A one-dimensional cluster ABCD with contact forces

The real line holds one particle A of mass 5, one particle B of mass 2, one particle C of mass 5 and a fixed centre D. H = Σpᵢ²/2mᵢ + Σgᵢⱼδ(xᵢ − xⱼ) over six pairs (ħ = 1), where g(AB) = −1, g(AC) = −1, g(AD) = −2, g(BC) = −2, g(BD) = −2 and g(CD) = 1. Is ABCD stable, and where is the bottom E of its spectrum?

Decimal bounds, including those on the margin of stability, are rounded outwards (lower ones down, upper ones up). Percentages come from the printed bounds.

A pair of reduced mass μ has the cusp exp(−κ|x|), with κ = −μg: κ(AB) = 1 × 10/7 = 10/7, κ(AC) = 1 × 5/2 = 5/2, κ(AD) = 2 × 5 = 10, κ(BC) = 2 × 10/7 = 20/7, κ(BD) = 2 × 2 = 4 and κ(CD) = −1 × 5 = −5. So AB is bound at −½ × 10/7 × 1 = −5/7, AC is bound at −½ × 5/2 × 1 = −5/4, AD is bound at −½ × 10 × 2 = −10, BC is bound at −½ × 20/7 × 2 = −20/7 and BD is bound at −½ × 4 × 2 = −4.

Share each particle's kinetic energy equally among its attractive pairs (three for A, three for B, two for C), which then have reduced masses μ(AB) = 30/7, μ(AC) = 6, μ(AD) = 15, μ(BC) = 15/4 and μ(BD) = 6. Dropping the CD repulsion leaves E ≥ −Σμg²/2 = −765/14 ≥ −54.6429.

Barta: E is at least the least Hψ/ψ of any positive ψ. The product ψ of the six cusps cancels every δ, and decays in each gap at the rate a = Σκ of the pairs spanning it. With vᵢ = −∂ᵢ ln ψ/mᵢ, the twelve orderings up to reflection have
ordering | a | v | Hψ/ψ = −Σ½mv² | probability, rounded to sum to 1
ABCD | 195/14, 271/14, 9 | −39/14, −19/7, 29/14, 0 | −7349/196 | 0.0015
ABDC | 195/14, 271/14, 5/14 | −39/14, −19/7, 0, 1/14 | −5249/196 | 0.0367
ACBD | 195/14, 65/7, 9 | −39/14, 13/14, 1/7, 0 | −4229/196 | 0.0030
ACDB | 195/14, 65/7, 58/7 | −39/14, 13/14, 0, 29/7 | −7589/196 | 0.0033
ADBC | 195/14, 41/14, 5/14 | −39/14, 0, 9/7, 1/14 | −4129/196 | 0.2425
ADCB | 195/14, 41/14, 58/7 | −39/14, 0, −15/14, 29/7 | −7729/196 | 0.0104
BACD | 58/7, 271/14, 9 | −29/7, −31/14, 29/14, 0 | −7869/196 | 0.0024
BADC | 58/7, 271/14, 5/14 | −29/7, −31/14, 0, 1/14 | −5769/196 | 0.0617
BCAD | 58/7, 41/14, 9 | −29/7, 15/14, −17/14, 0 | −4649/196 | 0.0162
BDAC | 58/7, 65/7, 5/14 | −29/7, 0, 25/14, 1/14 | −4929/196 | 0.1286
CABD | 5/14, 65/7, 9 | −1/14, −25/14, 1/7, 0 | −1569/196 | 0.1184
CBAD | 5/14, 41/14, 9 | −1/14, −9/7, −17/14, 0 | −1049/196 | 0.3753
The least value, in BACD, proves E ≥ −7869/196 ≥ −40.1480. The probabilities go as 1/Πa, and averaging with their unrounded values gives E ≤ −15.2382.

The v need not be a gradient. Squaring ∂ᵢ + mᵢvᵢ proves E ≥ −max Σ½mv² whenever the separation speeds of two neighbours, before and after their exchange, add up to at least −2g: 2 for AB, 2 for AC, 4 for AD, 4 for BC, 4 for BD and −2 for CD. The centre D keeps v = 0. The optimum rounds to this, with v reversed and negated in mirror images.
ordering | v | Σ½mv²
ABCD | −1.92, −1.55, 2.21, 0 | 23.82875
ABDC | −2.68, −2.4, 0, 0.21 | 23.82625
ACBD | −2.99, −0.75, −0.51, 0 | 24.0166
ACDB | −1.83, 1.14, 0, 3.49 | 23.80135
ADBC | −2.43, 0, 1.6, 1.62 | 23.88325
ADCB | −2.22, 0, −0.86, 3.12 | 23.9044
BACD | −2.89, −1.26, 2.15, 0 | 23.87735
BADC | −3.72, −2, 0, 0.15 | 23.89465
BCAD | −3.95, −0.37, −1.78, 0 | 23.86575
BDAC | −3.35, 0, 2, 1.03 | 23.87475
CABD | −2.04, −2.28, −0.65, 0 | 23.8225
CBAD | −2.36, −1.94, −1.57, 0 | 23.84985
In ADCB, for instance, AD has 2.22 + 1.78 = 4 with DACB, DC has −0.86 − 1.14 = −2 with ACDB and CB has 3.98 + 0.02 = 4 with ADBC. Hence E ≥ −24.0166.

For an upper bound, let the rate in a gap depend freely on the two groups that it separates: a = 12.9 for A–BCD, 7.2 for B–ACD, 4.8 for C–ABD, 14.8 for D–ABC, 18.2 for AB–CD, 13.7 for AC–BD and 7.5 for AD–BC.
ordering | probability, rounded to sum to 1 | v | Σ½mv² | contacts Σga
ABCD | 0.0201 | −2.58, −2.65, 0.68, 0 | 24.82 | −12.9 − 36.4 + 14.8 = −34.5
ABDC | 0.0620 | −2.58, −2.65, 0, 0.96 | 25.97 | −12.9 − 36.4 + 4.8 = −44.5
ACBD | 0.0267 | −2.58, −0.16, −0.55, 0 | 17.01 | −12.9 − 27.4 − 29.6 = −69.9
ACDB | 0.0549 | −2.58, −0.16, 0, 3.6 | 29.67 | −12.9 + 13.7 − 14.4 = −13.6
ADBC | 0.1505 | −2.58, 0, 1.35, 0.96 | 20.77 | −25.8 − 15 − 9.6 = −50.4
ADCB | 0.1004 | −2.58, 0, 0.06, 3.6 | 29.61 | −25.8 + 7.5 − 14.4 = −32.7
BACD | 0.0361 | −3.6, −2.2, 0.68, 0 | 26.22 | −7.2 − 18.2 + 14.8 = −10.6
BADC | 0.1111 | −3.6, −2.2, 0, 0.96 | 27.36 | −7.2 − 36.4 + 4.8 = −38.8
BCAD | 0.0875 | −3.6, −0.06, −1.46, 0 | 18.30 | −14.4 − 7.5 − 29.6 = −51.5
BDAC | 0.1477 | −3.6, 0, 1.78, 0.96 | 23.19 | −14.4 − 27.4 − 4.8 = −46.6
CABD | 0.0718 | −0.96, −1.78, −0.55, 0 | 10.53 | −4.8 − 13.7 − 29.6 = −48.1
CBAD | 0.1312 | −0.96, −1.35, −1.46, 0 | 9.456 | −9.6 − 7.5 − 29.6 = −46.7
The unrounded entries give E ≤ −21.3002, and sums of 3, 8 and 24 such functions give −21.7318, −21.9660 and −22.0535 (0.99 s).

Against E ≤ −22.0535, relative gaps are 148% for shared kinetic energy, 82% for Barta and 8.2% for the unrounded v, whose bound is −23.8712 (30 ms). Dropping the CD repulsion lowers that to −26.542. Uncertified, the optimum's multipliers (and the trial state) give probability 0.143 (0.154) to BDAC, 0.112 (0.149) to ADBC and 0.125 (0.127) to BADC, the trial state's three likeliest orderings, while ⟨δ⟩ is 4.47 (4.24) for AB, 4.01 (3.53) for AC, 10.28 (10.50) for AD, 4.24 (3.64) for BC, 5.56 (5.31) for BD and 0.89 (2.69) for CD.

The same bound on the fragments gives thresholds of at least −17.4262 for C + ABD, −90/7 for AD + BC, at least −11.0800 for B + ACD, at least −8.3575 for A + BCD, at least −6.2312 for D + ABC, −21/4 for AC + BD and −5/7 for AB + CD. So ABCD is stable, by at least 4.6273, or about 21% of |E|.